The size of the ground state of the Hellmann pseudopotential, from energies alone

In the continuum in three dimensions, H = −½∇² + V(r) in atomic units, with V(r) = −1/r + 0.5e^(−2r)/r. Without its wavefunction, bound the ground state's kinetic energy ⟨T⟩, ⟨r²⟩, ⟨1/r⟩, the probability P of r < 1.2, and the polarizability α, defined by the second-order shift −½αF² under a potential Fz. Each gap is relative to the middle of its interval.

Bounds are rounded outwards (lower ones down, upper ones up), and the least transition energy Δ is rounded down. Gaps and other percentages come from the printed numbers.

Validated node counts give −0.4028302 < E < −0.4028301 for the ground state, and put the lowest p level above −0.1235574. So every dipole transition costs at least Δ = 0.279272. The Thomas–Reiche–Kuhn sum Σ(Eₙ − E)|⟨n|z|0⟩|² = 0.5 then gives ⟨r²⟩ ≤ 1.5/Δ ≤ 5.3712 and ⟨T⟩ ≥ 3Δ/4 ≥ 0.20945 (Bertlmann–Martin).

For any f, the ground-state energy E(δ) of H + δf is concave in δ, with slope ⟨f⟩ at 0. So ⟨f⟩ lies between (E(δ) − E)/δ and (E − E(−δ))/δ, which need only lower bounds on E(±δ) and the upper bound on E. A numerical wavefunction was used to choose the size of δ, but any δ gives valid bounds.

For f = T, which changes the mass:
δ | E(δ) above | lower | E(−δ) above | upper | gap
0.1 | −0.37356 | 0.292 | −0.43728 | 0.345 | 17%
0.02 | −0.396603 | 0.311 | −0.409263 | 0.322 | 3.5%
0.004 | −0.4015686 | 0.3153 | −0.4041000 | 0.3175 | 0.70%

For f = r², H − δf is unbounded below, which gives no upper bound:
δ | E(δ) above | lower
0.01 | −0.36445 | 3.83
0.002 | −0.394398 | 4.21
0.0004 | −0.4010992 | 4.327

For f = 1/r:
δ | E(δ) above | lower | E(−δ) above | upper | gap
0.05 | −0.364171 | 0.773 | −0.443513 | 0.814 | 5.2%
0.01 | −0.3949370 | 0.7893 | −0.4108043 | 0.7975 | 1.0%
0.002 | −0.4012451 | 0.7925 | −0.4044185 | 0.7942 | 0.21%

For P, f is 1 inside r = 1.2 and 0 outside:
δ | E(δ) above | lower | E(−δ) above | upper | gap
0.1 | −0.37472 | 0.281 | −0.43496 | 0.322 | 14%
0.02 | −0.3968923 | 0.2968 | −0.4089287 | 0.3050 | 2.7%
0.004 | −0.4016298 | 0.3000 | −0.4040370 | 0.3018 | 0.60%

From ⟨T⟩ ≤ 0.3175, Heisenberg's inequality gives ⟨r²⟩ ≥ 1.125/⟨T⟩ ≥ 3.5433, and its Coulomb version gives ⟨1/r⟩ ≤ √(⟨T⟩/0.5) ≤ 0.79687. The first is exact for a Gaussian and the second for an exponential. At the uncertified true values, ⟨T⟩ ≈ 0.31642, ⟨r²⟩ ≈ 4.3587 and ⟨1/r⟩ ≈ 0.79336, these two inequalities miss by 18% and 0.27%, while the sum rule misses ⟨r²⟩ by 23% and ⟨T⟩ by 34%.

Altogether 4.327 ≤ ⟨r²⟩ ≤ 5.3712. Since α = 2Σ|⟨n|z|0⟩|²/(Eₙ − E), Cauchy–Schwarz with the sum rule gives α ≥ ⟨r²⟩²/2.25 ≥ 8.3 (Kirkwood), and replacing each denominator by Δ gives α ≤ 2⟨r²⟩/(3Δ) ≤ 12.9.

The same steps for other parameters, each with its own small δ:
- V = −1/r + 0.5e^(−0.1r)/r has Δ = 0.10381 and 0.07785 ≤ ⟨T⟩ ≤ 0.1312, so 8.574 ≤ ⟨r²⟩ ≤ 14.45, which miss the uncertified 11.279 by 24% and 28%. Concavity gives ⟨r²⟩ ≥ 11.21, so 55.8 ≤ α ≤ 92.8.
- V = −1/r + 0.5e^(−0.5r)/r has Δ = 0.1652 and 0.1239 ≤ ⟨T⟩ ≤ 0.1825, so 6.164 ≤ ⟨r²⟩ ≤ 9.08, which miss the uncertified 7.6013 by 19% and 19%. Concavity gives ⟨r²⟩ ≥ 7.567, so 25.4 ≤ α ≤ 36.7.
- V = −1/r + 0.5e^(−r)/r has Δ = 0.21908 and 0.1643 ≤ ⟨T⟩ ≤ 0.2396, so 4.695 ≤ ⟨r²⟩ ≤ 6.847, which miss the uncertified 5.7134 by 18% and 20%. Concavity gives ⟨r²⟩ ≥ 5.680, so 14.3 ≤ α ≤ 20.9.
- V = −1/r + 2e^(−0.1r)/r has Δ = 0.0025805 and 0.001935 ≤ ⟨T⟩ ≤ 0.003179, so 353.8 ≤ ⟨r²⟩ ≤ 581.3, which miss the uncertified 528.39 by 33% and 10%. Concavity gives ⟨r²⟩ ≥ 527.9, so 123857 ≤ α ≤ 150178.